Proving the ground-state spin of a seven-site cluster with nine bonds as a site energy varies

The seven sites have one orbital each, and the nine bonds are 1–2–3–4–5, 1–7, 2–4, 2–5, 2–7 and 4–6. The Hamiltonian is H = −Σ tᵢⱼhᵢⱼ + U Σ nᵢ↑nᵢ↓, where hᵢⱼ = Σσ (c†ᵢσ cⱼσ + h.c.) hops along a bond. The hopping tᵢⱼ is 0.5 on 2–3 and 2–5, and 1 on the other bonds, with U = 6.

Let H(λ) be this Hamiltonian with the energy of sites 1 and 7 raised by λ. E(S) is the finite model's lowest energy with seven electrons and total spin S. Which spin is lowest at each point of 1.5 ≤ λ ≤ 4?

Lower bounds are rounded down (after a tiny safety margin that can shift even round values), intervals where the spin is proved are rounded inwards, and those that contain a crossing outwards. Percentages come from the printed intervals.

Values on a grid prove nothing in between, but each E is a minimum of functions linear in λ, and so is concave. It therefore lies above the chord through any two lower bounds, between their points, and below the straight line ⟨H(λ)⟩ of any one trial state, whose slope is that state's occupation of the shifted sites. The lower bounds below come from verified Cholesky factorizations (the numbers of multiplets are 784 for S = 1/2 and 392 for S = 3/2; 1.3 s in all), and the lines from the lowest state at each point, rounded upwards.

λ | E(1/2) ≥ | line above E(1/2) | E(3/2) ≥ | line above E(3/2) | other spins ≥
1.5 | 0.5311 | −2.3322 + 1.909λ | 0.4865 | −2.3985 + 1.9234λ | 1.3917
2.5 | 2.3977 | −2.1102 + 1.8032λ | 2.3833 | −2.2705 + 1.8616λ | 3.3739
2.7 | 2.7542 | −1.996 + 1.7594λ | 2.7536 | −2.2158 + 1.8406λ | 3.7676
3 | 3.2690 | −1.732 + 1.6671λ | 3.2999 | −2.0951 + 1.7984λ | 4.3555
4 | 4.7102 | −0.1859 + 1.2241λ | 4.9602 | −0.8625 + 1.4558λ | 6.2508

The lines above E(1/2) from λ = 3 and 4 meet at λ ≈ 3.4901, at a height of 4.0863. The nearest rival chord, under E(3/2), is at 4.1136 there and clears both ends too, so S = 1/2 on that whole interval. Between λ = 2.5 and 2.7, the chord under E(1/2) minus the line −2.2705 + 1.8616λ above E(3/2) goes from 0.0142 to −0.00162, which gives S = 3/2 from 2.5 up to 2.679. Between λ = 3 and 2.7, the chord under E(3/2) minus the line −1.732 + 1.6671λ above E(1/2) goes from 0.0306 to −0.01557, which gives S = 1/2 from 3 down to 2.802. The points were chosen one at a time, each near the middle of a long stretch that was still open. Using every interval's chords and the lines from its two ends, they decide this much:

point added | proved | share of the range left open
1.5 and 4 | S = 3/2 on (1.5, 1.67); S = 1/2 on (3.56, 4) | 76%
3 | S = 3/2 on (1.5, 1.95); S = 1/2 on (2.86, 4) | 36%
2.5 | S = 3/2 on (1.5, 2.61); S = 1/2 on (2.82, 4) | 8.4%
2.7 | S = 3/2 on (1.5, 2.703); S = 1/2 on (2.713, 4) | 0.40%

The quartet and the doublet cross somewhere in 2.703 ≤ λ ≤ 2.713. At λ = 2.7 their lines' slopes are 1.8406 and 1.7594, so raising λ favours the doublet.